Completing the square for H₆⁵⁺ as a piece of the face-centred cubic lattice

Nuclei 1–6, each of charge 1, are fixed at (0,0,1), (1,1,1), (1,2,0), (1,2,2), (2,2,1) and (3,3,1), in units of 0.8/√2. An electron in ℝ³, at distances r₁, …, r₆ from them, has H = −½Δ − 1/r₁ − … − 1/r₆ in atomic units. We bound its ground energy E from below by an inequality that holds point by point.

Bounds are rounded outwards (lower ones down, upper ones up). Gaps, and the percentages of them closed, come from the printed numbers.

For any real vector field F, ‖∇ψ + Fψ‖² ≥ 0 shows that E is at least the infimum of W = V + ½div F − ½|F|², V being H's potential. With unit vectors uᵢ pointing away from the nuclei, div uᵢ = 2/rᵢ. So F = u₁ + u₂ + u₃ + u₄ + u₅ + u₆ cancels V exactly, but reaches |F| = 6 far away and proves only E ≥ −18.

The point group C₂v makes the sites within {1,6}, {2,5} and {3,4} equivalent. The distances are
site | to 1 | to 2 | to 3 | to 4 | to 5 | to 6
1 | 0 | 0.8 | 1.39 | 1.39 | 1.6 | 2.4
2 | 0.8 | 0 | 0.8 | 0.8 | 0.8 | 1.6
3 | 1.39 | 0.8 | 0 | 1.13 | 0.8 | 1.39

Keep those cusps but let F = Σ fᵢuᵢ weaken with tᵢ = rᵢ/(rᵢ + 1). Then V + ½div F = Σ [(fᵢ − Zᵢ)/rᵢ + ½uᵢ·∇fᵢ], Zᵢ being the charges. Tuning the coefficients, and then searching among round ones nearby, gives
f₁ = 1 − t₁ − 3.5t₁² − 0.5t₁t₂ − t₁(t₃+t₄) − 0.5t₁t₅ + t₁t₆,
f₂ = 1 − 2.5t₂ − 0.5t₂² + 1.5t₂t₁ + 2t₂(t₃+t₄) + t₂t₅ + t₂t₆,
f₃ = 1 − 2t₃ − 2t₃² + 0.5t₃(t₁+t₆) + 1.5t₃(t₂+t₅) + 0.5t₃t₄,
and the others by symmetry. Far away every t is 1, so Σ fᵢ = 2×(−5.5) + 2×5.5 + 2×1.5 = 3 and W = −4.5. At some nearer points, in floating point, with W from the two rounded columns before it:
point | all tᵢ | all fᵢ | V + ½div F | ½F² | W
centroid | 0.55 0.30 0.38 0.38 0.30 0.55 | −0.88 1.16 0.56 0.56 1.16 −0.88 | −5.724 | 0.002 | −5.726
midway 1–2 | 0.29 0.29 0.51 0.51 0.55 0.67 | 0.21 1.30 0.46 0.46 1.47 −1.99 | −4.575 | 0.860 | −5.435
midway 2–3 | 0.51 0.29 0.29 0.47 0.41 0.59 | −0.70 1.18 0.79 0.43 1.20 −1.16 | −5.181 | 0.418 | −5.599
midway 2–5 | 0.55 0.29 0.41 0.41 0.29 0.55 | −0.89 1.18 0.50 0.50 1.18 −0.89 | −5.481 | 0.170 | −5.651
midway 3–4 | 0.56 0.36 0.36 0.36 0.36 0.56 | −0.94 1.19 0.67 0.67 1.19 −0.94 | −5.286 | 0.588 | −5.874
At a nucleus W stays finite, but can depend on the direction of approach: −5.43 ± 0.19 at 1, −5.58 ± 0.03 at 2 and −5.06 ± 0.67 at 3. The lowest value that a search finds is −5.962, at the distances 0.90, 0.41, 1.1, 1.0, 0.91, 1.7 from the nuclei. Points prove nothing between them, so interval arithmetic covers space, up to symmetry, with about 100000 boxes, and proves W ≥ −5.97 in all of them and beyond. Hence E ≥ −5.97.

W is concave in the coefficients, so tuning them is a convex problem. The proved floors below come from unrounded coefficients, tuned with a penalty on their size and a margin far away to spare boxes; the last column is the optimum without those, on sample points and uncertified. If ten million boxes give no proof, the penalty is raised, and the table counts only the last try. Gaps are measured from the top of −5.6932 ≤ E ≤ −5.6906, which 13 Sturmian shells give in 1.6 s.
terms in fᵢ | coefficients | E ≥ | gap/(−E) | boxes | time | optimum
tᵢ | 3 | −7.74 | 36% | 8000 | 0.6 s | −7.71
up to tᵢ² | 6 | −6.9 | 21% | 20000 | 0.2 s | −6.87
up to tᵢ⁴ | 12 | −6.45 | 13% | 300000 | 0.7 s | −6.40
up to tᵢ², tᵢtⱼ | 17 | −5.82 | 2.3% | 900000 | 4.4 s | −5.80
up to tᵢ³, tᵢtⱼ | 20 | −5.782 | 1.6% | 2000000 | 10 s | −5.780
up to tᵢ⁴, tᵢtⱼ, tᵢ²tⱼ, tᵢtⱼ² | 45 | −5.724 | 0.59% | 6000000 | 28 s | −5.716

From the optimum −6.87, two more powers of tᵢ close 40% of the gap, and the products tᵢtⱼ instead close 91%. Leaving out one product and its symmetric partners lowers the optimum −5.80 to −5.90 for t₂t₃ (0.8 apart) and −5.85 for t₁t₂ (0.8 apart), but widens the fourth row's optimal gap by under a fifth for t₁t₃ (1.39 apart), t₁t₅ (1.6 apart), t₁t₆ (2.4 apart), t₂t₅ (0.8 apart) or t₃t₄ (1.13 apart).